A one-dimensional cluster A₂BC with contact forces

The real line holds two bosons A of mass 5, one particle B of mass 1 and one particle C of mass 1. H = Σpᵢ²/2mᵢ + Σgᵢⱼδ(xᵢ − xⱼ) over six pairs (ħ = 1), where g(AA) = −3, g(AB) = −4, g(AC) = −2 and g(BC) = 1. Is A₂BC stable, and where is the bottom E of its spectrum?

Decimal bounds, including those on the margin of stability, are rounded outwards (lower ones down, upper ones up). Percentages come from the printed bounds.

A pair of reduced mass μ has the cusp exp(−κ|x|), with κ = −μg: κ(AA) = 3 × 5/2 = 15/2, κ(AB) = 4 × 5/6 = 10/3, κ(AC) = 2 × 5/6 = 5/3 and κ(BC) = −1 × 1/2 = −1/2. So A₂ is bound at −½ × 15/2 × 3 = −45/4, AB is bound at −½ × 10/3 × 4 = −20/3 and AC is bound at −½ × 5/3 × 2 = −5/3.

Hall–Post: the internal kinetic energy is the sum of the pairs' relative ones with weights (mᵢ + mⱼ)/12, and each weight divides that pair's energy. Dropping the BC repulsion leaves E ≥ −(45/4)/(5/6) − 2 × (20/3)/(1/2) − 2 × (5/3)/(1/2) = −281/6 ≥ −46.8334.

Barta: E is at least the least Hψ/ψ of any positive ψ. The product ψ of the six cusps cancels every δ, and decays in each gap at the rate a = Σκ of the pairs spanning it. With vᵢ = −∂ᵢ ln ψ/mᵢ, the six orderings up to reflection have
ordering | a | v | Hψ/ψ = −Σ½mv² | probability
AABC | 25/2, 10, 17/6 | −5/2, 1/2, 43/6, 17/6 | −125/8 − 5/8 − 1849/72 − 289/72 = −827/18 | 0.2196
AACB | 25/2, 10, 37/6 | −5/2, 1/2, 23/6, 37/6 | −125/8 − 5/8 − 529/72 − 1369/72 = −767/18 | 0.1009
ABAC | 25/2, 12, 17/6 | −5/2, 1/2, 11/6, 17/6 | −125/8 − 1/8 − 605/72 − 289/72 = −169/6 | 0.1830
ABCA | 25/2, 12, 25/2 | −5/2, 1/2, −1/2, 5/2 | −125/8 − 1/8 − 1/8 − 125/8 = −63/2 | 0.0415
ACAB | 25/2, 12, 37/6 | −5/2, 1/2, 7/6, 37/6 | −125/8 − 1/8 − 245/72 − 1369/72 = −229/6 | 0.0841
BAAC | 37/6, 12, 17/6 | −37/6, −7/6, 11/6, 17/6 | −1369/72 − 245/72 − 605/72 − 289/72 = −209/6 | 0.3709
The least value, in AABC, proves E ≥ −827/18 ≥ −45.9445. The probabilities go as 1/Πa, and averaging with their unrounded values gives E ≤ −280383/7582 ≤ −36.9800.

The v need not be a gradient. Squaring ∂ᵢ + mᵢvᵢ proves E ≥ −max Σ½mv² whenever the separation speeds of two neighbours, before and after their exchange, add up to at least −2g: 6 for AA, 8 for AB, 4 for AC and −2 for BC. The optimum rounds to this, with v reversed and negated in mirror images.
ordering | v | Σ½mv²
AABC | −2.36, 0.64, 6.26, 2.36 | 37.3266
AACB | −2.42, 0.58, 3.63, 5.53 | 37.3609
ABAC | −2.83, −0.14, 2.24, 3.11 | 37.4121
ABCA | −2.74, 0.58, −0.42, 2.71 | 37.38565
ACAB | −2.5, 0.31, 1.26, 5.94 | 37.28385
BAAC | −6.47, −1.16, 1.84, 3.03 | 37.3489
In BAAC, for instance, BA has 5.31 + 2.69 = 8 with ABAC, AA has 2 × 3 = 6 and AC has 1.19 + 2.81 = 4 with BACA. Hence E ≥ −37.4121.

For an upper bound, let the rate in a gap depend freely on the two groups that it separates: a = 12.6 for A–ABC, 6.2 for B–A₂C, 2.9 for C–A₂B, 9.4 for A₂–BC and 12.5 for AB–AC.
ordering | probability | v | Σ½mv² | contacts Σga
AABC | 0.2340 | −2.52, 0.64, 6.5, 2.9 | 42.23 | −37.8 − 37.6 + 2.9 = −72.5
AACB | 0.1095 | −2.52, 0.64, 3.2, 6.2 | 41.24 | −37.8 − 18.8 + 6.2 = −50.4
ABAC | 0.1760 | −2.52, 0.1, 1.92, 2.9 | 29.30 | −50.4 − 50 − 5.8 = −106.2
ABCA | 0.0405 | −2.52, 0.1, −0.1, 2.52 | 31.76 | −50.4 + 12.5 − 25.2 = −63.1
ACAB | 0.0823 | −2.52, 0.1, 1.26, 6.2 | 39.07 | −25.2 − 25 − 24.8 = −75
BAAC | 0.3577 | −6.2, −1.26, 1.92, 2.9 | 36.61 | −24.8 − 37.5 − 5.8 = −68.1
The unrounded entries give E ≤ −37.1110, and sums of 3, 8 and 24 such functions, with identical particles told apart and then symmetrized, give −37.1394, −37.1782 and −37.1926 (1.4 s).

Against E ≤ −37.1926, relative gaps are 26% for Hall–Post, 24% for Barta and 0.42% for the unrounded v, whose bound is −37.3503 (20 ms). Dropping the BC repulsion lowers that to −39.270. Uncertified, the optimum's multipliers (and the trial state) give probability 0.347 (0.352) to BAAC, 0.263 (0.244) to AABC and 0.158 (0.172) to ABAC, the trial state's three likeliest orderings, while ⟨δ⟩ is 8.70 (8.78) for AA, 5.00 (4.94) for AB, 2.57 (2.57) for AC and 1.72 (1.79) for BC.

The same bound on the fragments gives thresholds of at least −33.0687 for C + A₂B, at least −17.2764 for B + A₂C, −45/4 for A₂ + BC, −25/3 for AB + AC and at least −7.4604 for A + ABC. So A₂BC is stable, by at least 4.1239, or about 11% of |E|.